Charge transfer with four strictly correlated electrons on 9 sites of a simple cubic lattice

A finite lattice model has four electrons, at most two per site. The sites are A (0,0,0), B (0,1,0), C (0,1,1), D (5,0,0), E (5,0,1), F (5,1,1), G (4,0,2), H (5,0,2), J (5,1,2). The Coulomb pair energy 36/r is rounded to w = 36, 25, 21, 18, 16, 8, 8, 8, 7, 7, 7, 7, 7 at squared distances r² = 1, 2, 3, 4, 5, 18, 20, 21, 25, 26, 27, 29, 30. A pair on one site has w = 50. For 0 ≤ x ≤ 0.9 the mean occupations are ρ = A 1 − x, B 0.7, C 0.9 − x, D x, E x, F 0.4, G 0.3, H 0.2, J 0.5. A plan is a mixture of configurations (lists of occupied sites) with these means, and V(x) is the least mean repulsion of any plan.

The pair energies are
   A  B  C  D  E  F  G  H  J
A 50 36 25  7  7  7  8  7  7
B    50 36  7  7  7  8  7  7
C       50  7  7  7  8  7  7
D          50 36 25 16 18 16
E             50 36 25 36 25
F                50 21 25 36
G                   50 36 25
H                      50 36
J                         50

Lower bounds. For a potential u on the sites, let c be the least of repulsion minus summed u over the 414 configurations. Averaging over a plan gives V(x) ≥ c + Σ u_i ρ_i(x), a line of slope u_D + u_E − u_A − u_C. Each u below is optimal at the stated x, and a configuration that attains c is in brackets.
1. At x = 0, u = (38, 49, 38, 0, 9, 9, 11, 13, 13) has c = 118 − 138 = −20 (ABCH) and Σuρ = 122.5 − 67x, so V ≥ 102.5 − 67x.
2. At x = 0.9, u = (0, 0, 0, 55, 78, 60, 45, 53, 44) has c = 99 − 178 = −79 (ADEG) and Σuρ = 70.1 + 133x, so V ≥ −8.9 + 133x.
3. Lines 1 and 2 cross at x ≈ 0.56, where u = (0, 11, 0, 9, 22, 7, 3, 8, 2) has c = 82 − 28 = 54 (ABDH) and Σuρ = 14 + 31x, so V ≥ 68 + 31x.
4. Lines 1 and 3 cross at x ≈ 0.35, where u = (3, 14, 3, 0, 9, 7, 2, 4, 2) has c = 82 − 21 = 61 (ABDH) and Σuρ = 20.7 + 3x, so V ≥ 81.7 + 3x.
5. Lines 2 and 3 cross at x ≈ 0.75, where u = (0, 0, 0, 20, 40, 25, 16, 21, 15) has c = 103 − 80 = 23 (ACEE) and Σuρ = 26.5 + 60x, so V ≥ 49.5 + 60x.
6. Lines 1 and 4 cross at x ≈ 0.30, where u = (36, 47, 36, 0, 9, 7, 11, 13, 11) has c = 118 − 132 = −14 (ABCH) and Σuρ = 115.5 − 63x, so V ≥ 101.5 − 63x.
7. Lines 3 and 4 cross at x ≈ 0.49, where u = (3, 14, 3, 3, 12, 10, 0, 5, 3) has c = 82 − 25 = 57 (ABDH) and Σuρ = 22 + 9x, so V ≥ 79 + 9x.
8. Lines 3 and 5 cross at x ≈ 0.64, where u = (11, 11, 0, 20, 40, 25, 16, 21, 15) has c = 114 − 102 = 12 (ABEE) and Σuρ = 45.2 + 49x, so V ≥ 57.2 + 49x.

Upper bounds. At both ends, and wherever the highest line changes, a plan attains it:
x = 0: 0.5 ABCJ + 0.2 ACFG + 0.1 ABCH + 0.1 ABFG + 0.1 ACFH costs 0.5·118 + 0.2·76 + 0.1·118 + 0.1·87 + 0.1·78 = 102.5.
Lines 1 and 6, x = 1/4 = 0.25: 0.25 ABEJ + 0.25 BCFG + 0.2 ACDJ + 0.1 ABCH + 0.1 ACFH + 0.05 ABDJ + 0.05 ABFG costs 0.25·89 + 0.25·87 + 0.2·69 + 0.1·118 + 0.1·78 + 0.05·80 + 0.05·87 = 85.75.
Lines 6 and 4, x = 19.8/66 = 0.3: 0.3 ABEJ + 0.3 BCFG + 0.1 ABDJ + 0.1 ACDH + 0.1 ACDJ + 0.1 ACFH costs 0.3·89 + 0.3·87 + 0.1·80 + 0.1·71 + 0.1·69 + 0.1·78 = 82.6.
Lines 4 and 7, x = 2.7/6 = 0.45: 0.3 BDFG + 0.25 ABEJ + 0.15 BCEJ + 0.1 ACDH + 0.1 ACFH + 0.05 ACDJ + 0.05 ACEJ costs 0.3·84 + 0.25·89 + 0.15·89 + 0.1·71 + 0.1·78 + 0.05·69 + 0.05·78 = 83.05.
Lines 7 and 3, x = 11/22 = 0.5: 0.3 BDFG + 0.2 ABEJ + 0.2 ACEJ + 0.1 ACDH + 0.1 BCEJ + 0.1 BDFH costs 0.3·84 + 0.2·89 + 0.2·78 + 0.1·71 + 0.1·89 + 0.1·89 = 83.5.
Lines 3 and 8, x = 10.8/18 = 0.6: 0.3 ACEJ + 0.2 BDFG + 0.2 BDFH + 0.1 ABEJ + 0.1 BDEG + 0.1 BDEJ costs 0.3·78 + 0.2·84 + 0.2·89 + 0.1·89 + 0.1·99 + 0.1·98 = 86.6.
Lines 8 and 5, x = 7.7/11 = 0.7: 0.3 BDEJ + 0.2 ACEJ + 0.2 BDFH + 0.1 AEFG + 0.1 BDEG + 0.1 BDFG costs 0.3·98 + 0.2·78 + 0.2·89 + 0.1·104 + 0.1·99 + 0.1·84 = 91.5.
Lines 5 and 2, x = 58.4/73 = 0.8: 0.5 BDEJ + 0.2 AEFG + 0.2 BDFH + 0.1 CDEG costs 0.5·98 + 0.2·104 + 0.2·89 + 0.1·99 = 97.5.
x = 0.9: 0.5 BDEJ + 0.2 BDFH + 0.2 DEFG + 0.1 AEEG costs 0.5·98 + 0.2·89 + 0.2·159 + 0.1·122 = 110.8.
Mixing neighbouring plans attains it in between, so V is exact throughout. Its greatest sag below its end-to-end chord is 23.61, and relative to that the largest gap was 85% with 2 lines, 16% with 3, 14% with 4 and 2.9% with 5 to 7.

At a kink two potentials are optimal, so their difference stops a combination of counts n from fluctuating:
x | slope | in every optimal plan
0.25 | −67 → −63 | n(DEGH) = 1
0.3 | −63 → 3 | 11n(DEF) + 8n(GHJ) = 19
0.45 | 3 → 9 | 3n(DEF) + n(HJ) − 2n(G) = 4, and also n(ABCG) = 2
0.5 | 9 → 31 | 13n(E) + 9n(D) + 6n(GH) + 2n(J) = 15, and also n(DE) = 1
0.6 | 31 → 49 | 5n(EF) − 2n(AD) − 13n(BC) = −10, and also n(BC) = 1
0.7 | 49 → 60 | n(AB) = 1
0.8 | 60 → 133 | 38n(E) + 35n(DF) + 32n(H) + 29n(GJ) = 102, and also n(EH) = 1
For any bias b between 60 and 133, V(x) − bx is least at x = 0.8.